13 repelling beads joined by 16 springs

Classical beads a to m move in three dimensions. Each of the springs ab, ah, aj, bc, bk, bm, cd, de, ef, el, fg, fi, fk, gh, ij, lm has the energy r²/2, and each of the 78 pairs of beads adds 1/r, r being their distance. Springs can cross. Enclose the lowest energy E₀.

Bounds are rounded outwards (lower ones down, upper ones up), the best c down, and energies in other dimensions up. Unless stated otherwise, gaps come from the printed bounds.

For any w > 0, 1/r ≥ m(w) − wr²/2 with m = (3/2)w^(1/3), and equality at w = 1/r³. Giving each pair a weight w leaves Σ m(w) plus a quadratic form in the positions, with the matrix Ω = L − L(w), where L is the springs' graph Laplacian and L(w) that of the weights. So Ω ⪰ 0 proves E₀ ≥ Σ m(w).

Equal weights. The degrees are 3, 4, 2, 2, 3, 4, 2, 2, 2, 2, 2, 2, 2, and det(λ − L) = λ(λ − 1)²(λ − 3)²(λ² − 5λ + 5)(λ² − 8λ + 13)(λ⁴ − 11λ³ + 38λ² − 43λ + 13). Its lowest nonzero root, 0.4765, must cover the eigenvalue 13w of L(w), so w = 0.03665 (rounded down) and E₀ ≥ 38.86.

Paths. There are 16, 27, 26, 9 pairs at graph distances D = 1, 2, 3, 4. Try w = c/D³. By Cauchy–Schwarz a pair's r² is at most D times the sum of r² along a shortest path, so it loads each spring there by c/D², shared equally among such paths. The loads, divided by c, are
ab ef: 1 + 5/4 + (25/3)/9 + (59/15)/16 = 3.4218
bc bm fg fi: 1 + 4/4 + (16/3)/9 + (38/15)/16 = 2.7509
bk fk: 1 + 4/4 + (14/3)/9 + (23/15)/16 = 2.6144
ah aj de el: 1 + 3/4 + (13/3)/9 + (28/15)/16 = 2.3481
cd gh ij lm: 1 + 2/4 + (10/3)/9 + (28/15)/16 = 1.987
Loads up to 1 keep Ω ⪰ 0, so c ≈ 0.2922. The unrounded c gives m ≈ 0.9954, 0.4977, 0.3318, 0.2489 and E₀ ≥ 40.23. Testing Ω directly allows c = 0.4296, for 45.74.

Free weights. E is convex in the Gram matrix of the beads, so its minimum in 12 dimensions is easy to find, and its unrounded distances give the best w, here rounded down.
pairs | D | r | w | m | r in 3D
ab ef | 1 | 1.804 | 0.17 | 0.8309 | 1.84
ah aj de el | 1 | 1.395 | 0.368 | 1.0749 | 1.39–1.41
bc bm fg fi | 1 | 1.524 | 0.282 | 0.9837 | 1.51–1.54
bk fk | 1 | 1.337 | 0.418 | 1.1215 | 1.27
cd gh ij lm | 1 | 1.278 | 0.478 | 1.1728 | 1.28–1.29
ac am eg ei | 2 | 3.048 | 0.0353 | 0.4921 | 2.96–3.29
ag ai ce em | 2 | 2.104 | 0.107 | 0.7121 | 2.11–2.14
ak ek | 2 | 2.005 | 0.124 | 0.7480 | 1.88
bd bl fh fj | 2 | 2.334 | 0.0786 | 0.6425 | 2.34–2.35
bf | 2 | 2.169 | 0.0979 | 0.6913 | 2.25
bh bj df fl | 2 | 2.768 | 0.0471 | 0.5417 | 2.81–2.85
ck gk ik km | 2 | 2.262 | 0.0863 | 0.6629 | 1.95–2.42
cm gi | 2 | 2.049 | 0.116 | 0.7315 | 1.99
dl hj | 2 | 2.057 | 0.114 | 0.7273 | 2.00
ad al eh ej | 3 | 3.732 | 0.0192 | 0.4017 | 3.68–3.95
af be | 3 | 2.194 | 0.0946 | 0.6835 | 2.23
bg bi cf fm | 3 | 2.889 | 0.0414 | 0.5189 | 2.95–3.00
ch cj dg di gl hm il jm | 3 | 3.868 | 0.0172 | 0.3872 | 3.44–4.27
cl dm gj hi | 3 | 2.419 | 0.0706 | 0.6200 | 2.37–2.38
dk hk jk kl | 3 | 2.578 | 0.0583 | 0.5816 | 2.25–2.69
ae | 4 | 3.306 | 0.0276 | 0.4533 | 3.38
cg ci gm im | 4 | 3.787 | 0.0184 | 0.3960 | 3.42–4.13
dh dj hl jl | 4 | 4.323 | 0.0123 | 0.3463 | 3.89–4.64
Ω has the diagonal 1.525, 2.321, 0.712, 0.707, 1.525, 2.321, 0.712, 0.707, 0.712, 0.707, 0.338, 0.707, 0.712, and exact elimination finds only the positive pivots 1.52, 1.87, 0.450, 0.171, 0.138, 0.529, 0.349, 0.004, 0.110, 0.002, 0.001, 0.007. So E₀ ≥ 50.51. Weights of 14 digits (0.01 s) give 50.54, and with the best of 150 descents in 3D,
50.54 ≤ E₀ ≤ 50.68.

Relative to the upper bound, the gap is 23% with equal weights, 21% with paths, 9.7% with the best c and 0.28% with free weights. The relaxed optimum spans 5 dimensions (numerically), with Σx² = 29.5, 7.13, 4.22, 4.22, 1.28 along its principal axes. The trial has Σx² = 31.8, 8.43, 7.50. Of the gap, from unrounded values, 0.8% is the quadratic form Ω, and the tangents lose 99.2%, led by the rows of ck (26.2%), ch (17.3%) and dk (17.1%). The best energies found in 1D (71.66) and in 2D (53.22) obey the same bound.